At which order in the interaction does each density-matrix bound fail? Nitrosyl cyanide (NCNO), (6e, 5o)

The model geometry is planar Cs, with these bond lengths in Å: N1–O 1.20; C–N1 1.31; C–N2 1.16. Angles: O–N1–C 130°, N2–C–N1 162°. Dihedral: O–N1–C–N2 180°. H is the Coulomb Hamiltonian of 6 electrons in the 5 active orbitals of a ¹A′ CASSCF/def2-SVP solution, with 11 inner orbitals (11 a′) kept full. The orbitals listed are the canonical Hartree–Fock orbitals of this H. This finite model is defined by its integrals in double precision, and its lower bounds say nothing about the continuum.

Orbitals (Cs labels; main atomic weights):
1 (a′): mixed; O 2s 33%, N1 2s 25%, O 2p 22%
2 (a″): π(N1–O, C–N1); N1 2p 43%, O 2p 39%
3 (a″): π(C–N2); N2 2p 42%, C 2p 38%
4 (a″): π*(N1–O); O 2p 37%, N1 2p 35%
5 (a″): π*(C–N); C 2p 43%, N2 2p 30%

The determinant Φ with occupations |22200⟩ lies at −221.2851 hartree. E is H's lowest singlet eigenvalue, in millihartree (mEh) from there, and −E will be called the correlation energy. Now let F be Φ's Fock operator and H(λ) = F + λ(H − F), with integrals again in double precision. E(λ) is its lowest singlet eigenvalue minus ⟨Φ|H(λ)|Φ⟩. How do the lower bounds on E(λ)/λ² depend on λ?

Energy bounds are rounded outwards (lower ones down, upper ones up). The gaps and percentages that follow come from the printed numbers, and are rounded up where marked ≤.

⟨H⟩ is linear in the one- and two-electron density matrices (the moments), so its minimum under conditions that every state obeys is a lower bound, here certified in interval arithmetic. The minimizing moments are called the optimum. With annihilators a, occupations n = a†a and their total N, ⟨B†B⟩ ≥ 0 for any linear combination B of monomials aa (D), a†a† (Q) or a†a (G). For aaa (T1) or a†aa (T2), the three-electron terms cancel in ⟨B†B + BB†⟩ ≥ 0. The moments are spin-invariant, and obey the sum rules ⟨X(N − 6)⟩ = ⟨XS_z⟩ = 0 for X = 1 or a†a.

The orbital energies are −871, −685, −513, 34, 339 mEh. As λ → 0, E/λ² tends to the MP2 energy. In it, moving electrons i,j → a,b gives −c(x² + y² − xy)/Δ, with the repulsion integrals x = (i,a|j,b) and y = (i,b|j,a), the rise Δ in orbital energies, and c = 1, 2 or 4 orderings of the indices. The largest terms are:
2,2 → 4,4: (2,4|2,4) = 134, so −134²/1438 = −12.5
2,3 → 4,5: (2,4|3,5) = 64 and (2,5|3,4) = 41, so −4×(64² + 41² − 64×41)/1571 = −8.0
3,3 → 4,4: (3,4|3,4) = 92, so −92²/1094 = −7.7
3,3 → 5,5: (3,5|3,5) = 104, so −104²/1704 = −6.3
2,2 → 4,5: (2,4|2,5) = −53, so −2×53²/1743 = −3.2
2,3 → 4,4: (2,4|3,4) = −39, so −2×39²/1266 = −2.4
3,3 → 4,5: (3,4|3,5) = 40, so −2×40²/1399 = −2.3
From unrounded integrals, all terms add up to −47.08 (uncertified).

Bounds on E/λ², from above by the numerically exact full-CI state Ψ, with each gap as a share of that correlation energy. Pauli caps each spin orbital at one electron, and – was not solved.
λ | weight of Φ | upper | D+Pauli | DQ | DG | DQG | DQG+T1 | DQG+T1+T2
1/32 | 0.99997 | −47.7647 | −22665 (47351%) | −84.9 (78%) | −49.94 (4.6%) | −48.844 (2.3%) | −47.7668 (0.0044%) | –
1/16 | 0.99987 | −48.4726 | −11532 (23691%) | −85.6 (77%) | −50.70 (4.6%) | −49.572 (2.3%) | −48.4749 (0.0047%) | –
1/8 | 0.9994 | −49.9516 | −5957 (11826%) | −86.8 (74%) | −52.30 (4.7%) | −51.092 (2.3%) | −49.9551 (0.0070%) | −49.9518 (≤ 0.00041%)
1/4 | 0.9974 | −53.1887 | −3167 (5854%) | −89.6 (68%) | −55.82 (4.9%) | −54.418 (2.3%) | −53.1972 (0.016%) | −53.1888 (≤ 0.00019%)
1/2 | 0.9864 | −61.0272 | −1800 (2850%) | −95.5 (56%) | −64.50 (5.7%) | −62.450 (2.3%) | −61.0605 (0.055%) | −61.0273 (≤ 0.00017%)
1 | 0.898 | −84.9391 | −1251 (1373%) | −111.1 (31%) | −92.53 (8.9%) | −86.810 (2.2%) | −85.0724 (0.16%) | −84.9394 (0.00035%)
2 | 0.038 | −182.6961 | −961 (426%) | −372.7 (104%) | −198.07 (8.4%) | −184.055 (0.74%) | −182.8349 (0.076%) | −182.7047 (0.0047%)
−1/2 | 0.9947 | −38.2463 | −2442 (6285%) | −75.9 (98%) | −40.134 (4.9%) | −39.083 (2.2%) | −38.2785 (0.084%) | −38.2464 (≤ 0.00027%)
−1 | 0.985 | −32.2189 | −1593 (4844%) | −72.4 (125%) | −34.39 (6.7%) | −32.961 (2.3%) | −32.3104 (0.28%) | −32.2195 (0.0019%)
seconds at λ = 1 | – | – | 0.02 | 0.02 | 0.03 | 0.04 | 0.05 | 0.2

If a gap in E goes as λᵖ, then doubling λ multiplies the gap in E/λ² by 2ᵖ⁻².
conditions | λ | p
D+Pauli | 1/32 to 1/16 | 2 + log₂(11483.5274/22617.2353) = 1.0
DQ | 1/32 to 1/16 | 2 + log₂(37.1274/37.1353) = 2.0
DG | 1/32 to 1/16 | 2 + log₂(2.2274/2.1753) = 2.0
DQG | 1/32 to 1/16 | 2 + log₂(1.0994/1.0793) = 2.0
DQG+T1 | 1/32 to 1/16 | 2 + log₂(0.0023/0.0021) = 2.1
To judge by these couplings: D+Pauli fails already at first order; DQ, DG, DQG and DQG+T1 get the second-order (MP2) term wrong; DQG+T1+T2 is too tight to measure.

An eigenvalue is the least value of a condition's mean square over B with coefficients of norm 1. These are uncertified, like the moments below (– if above −10⁻⁵).
λ | 1/8 | 1/4 | 1/2 | 1 | 2 | −1/2 | −1
G at the DQ optimum | −0.0026 | −0.011 | −0.048 | −0.18 | −1.0 | −0.029 | −0.076
T1 at the DQG optimum | −0.00005 | −0.00022 | −0.0011 | −0.0066 | −0.048 | −0.00051 | −0.0013
T2 at the DQG optimum | −0.00008 | −0.00037 | −0.0018 | −0.010 | −0.079 | −0.00086 | −0.0022

At λ = 1/4, the DQ optimum violates G, for example on orbitals 4 [π*(N1–O)] and 5 [π*(C–N)]. Take B₁ = a†₅↑a₄↓ and B₂ = a†₄↑a₅↓.
rounded mean of | Ψ | DQ
B₁†B₁ = n₄↓(1−n₅↑) = n₄↓ − n₄↓n₅↑ | 0.0015 | 0.0002
B₂†B₂ = (1−n₄↑)n₅↓ = n₅↓ − n₄↑n₅↓ | 0.0004 | 0.0000
B₁†B₂ = a†₄↓a₅↑a†₄↑a₅↓ = −a†₄↑a†₄↓a₅↓a₅↑ | −0.0006 | −0.0014
In the last column B₂ has a mean square of about zero, which by Cauchy–Schwarz leaves no room for such a cross term. For B = B₁ + B₂, ⟨B†B⟩ = 0.0002 + 0.0000 − 2×0.0014 = −0.0026, against 0.0007 in Ψ.

At λ = 1/4, the DQG optimum violates T1, for example on orbitals 3 [π(C–N2)], 4 [π*(N1–O)] and 5 [π*(C–N)]. Take B₁ = a₅↑a₄↓a₃↑ and B₂ = a₅↑a₄↑a₃↓ (braces are anticommutators).
rounded mean of | Ψ | DQG
{B₁†, B₁} = n₃↑n₄↓n₅↑ + (1−n₃↑)(1−n₄↓)(1−n₅↑) = 1 − n₃↑ − n₄↓ − n₅↑ + n₃↑n₄↓ + n₃↑n₅↑ + n₄↓n₅↑ | 0.00028 | 0.00008
{B₂†, B₂} = n₃↓n₄↑n₅↑ + (1−n₃↓)(1−n₄↑)(1−n₅↑) | 0.00003 | 0.00000
{B₁†, B₂} = [n₅↑ + (1−n₅↑)]a†₃↑a†₄↓a₄↑a₃↓ = a†₃↑a†₄↓a₄↑a₃↓ | 0.00006 | 0.00012
In the last column B₂ has a mean square of about zero, which by Cauchy–Schwarz leaves no room for such a cross term. For B = B₁ − B₂, ⟨B†B + BB†⟩ = 0.00008 + 0.00000 − 2×0.00012 = −0.00016, against 0.00019 in Ψ.

At λ = 1/4, the DQG optimum violates T2, for example on orbitals 3 [π(C–N2)], 4 [π*(N1–O)] and 5 [π*(C–N)]. Take B₁ = a†₃↓a₅↑a₃↑ and B₂ = a†₄↓a₅↑a₄↑.
rounded mean of | Ψ | DQG
{B₁†, B₁} = n₃↑(1−n₃↓)n₅↑ + (1−n₃↑)n₃↓(1−n₅↑) = n₃↓ − n₃↑n₃↓ + n₃↑n₅↑ − n₃↓n₅↑ | 0.00021 | 0.00006
{B₂†, B₂} = n₄↑(1−n₄↓)n₅↑ + (1−n₄↑)n₄↓(1−n₅↑) | 0.00003 | 0.00000
{B₁†, B₂} = [n₅↑ + (1−n₅↑)]a†₃↑a†₄↓a₄↑a₃↓ = a†₃↑a†₄↓a₄↑a₃↓ | 0.00006 | 0.00012
In the last column B₂ has a mean square of about zero, which by Cauchy–Schwarz leaves no room for such a cross term. For B = B₁ − B₂, ⟨B†B + BB†⟩ = 0.00006 + 0.00000 − 2×0.00012 = −0.00018, against 0.00012 in Ψ.

At λ = 2, the DQ optimum violates G, for example on orbitals 2 [π(N1–O, C–N1)] and 4 [π*(N1–O)]. Take B₁ = a†₄↓a₂↓ and B₂ = a†₂↑a₄↑.
rounded mean of | Ψ | DQ
B₁†B₁ = n₂↓(1−n₄↓) = n₂↓ − n₂↓n₄↓ | 0.246 | 0.169
B₂†B₂ = (1−n₂↑)n₄↑ = n₄↑ − n₂↑n₄↑ | 0.237 | 0.169
B₁†B₂ = a†₂↓a₄↓a†₂↑a₄↑ = a†₂↑a†₂↓a₄↓a₄↑ | 0.045 | −0.487
In the last column the cross term's size exceeds the Cauchy–Schwarz limit √(0.169×0.169) = 0.169. For B = B₁ + B₂, ⟨B†B⟩ = 0.169 + 0.169 − 2×0.487 = −0.636, against 0.573 in Ψ.

At λ = −1, the DG optimum violates Q, for example on orbitals 1 [mixed] and 3 [π(C–N2)]. For B = a†₁↑a†₃↑, B†B = (1−n₁↑)(1−n₃↑) = 1 − n₁↑ − n₃↑ + n₁↑n₃↑ has the rounded mean 0.0000 in Ψ, but −0.0008 in that optimum.

The DQ gap is 3.4 times the DG gap with repulsion (λ = 1), and 19 times it with attraction (λ = −1).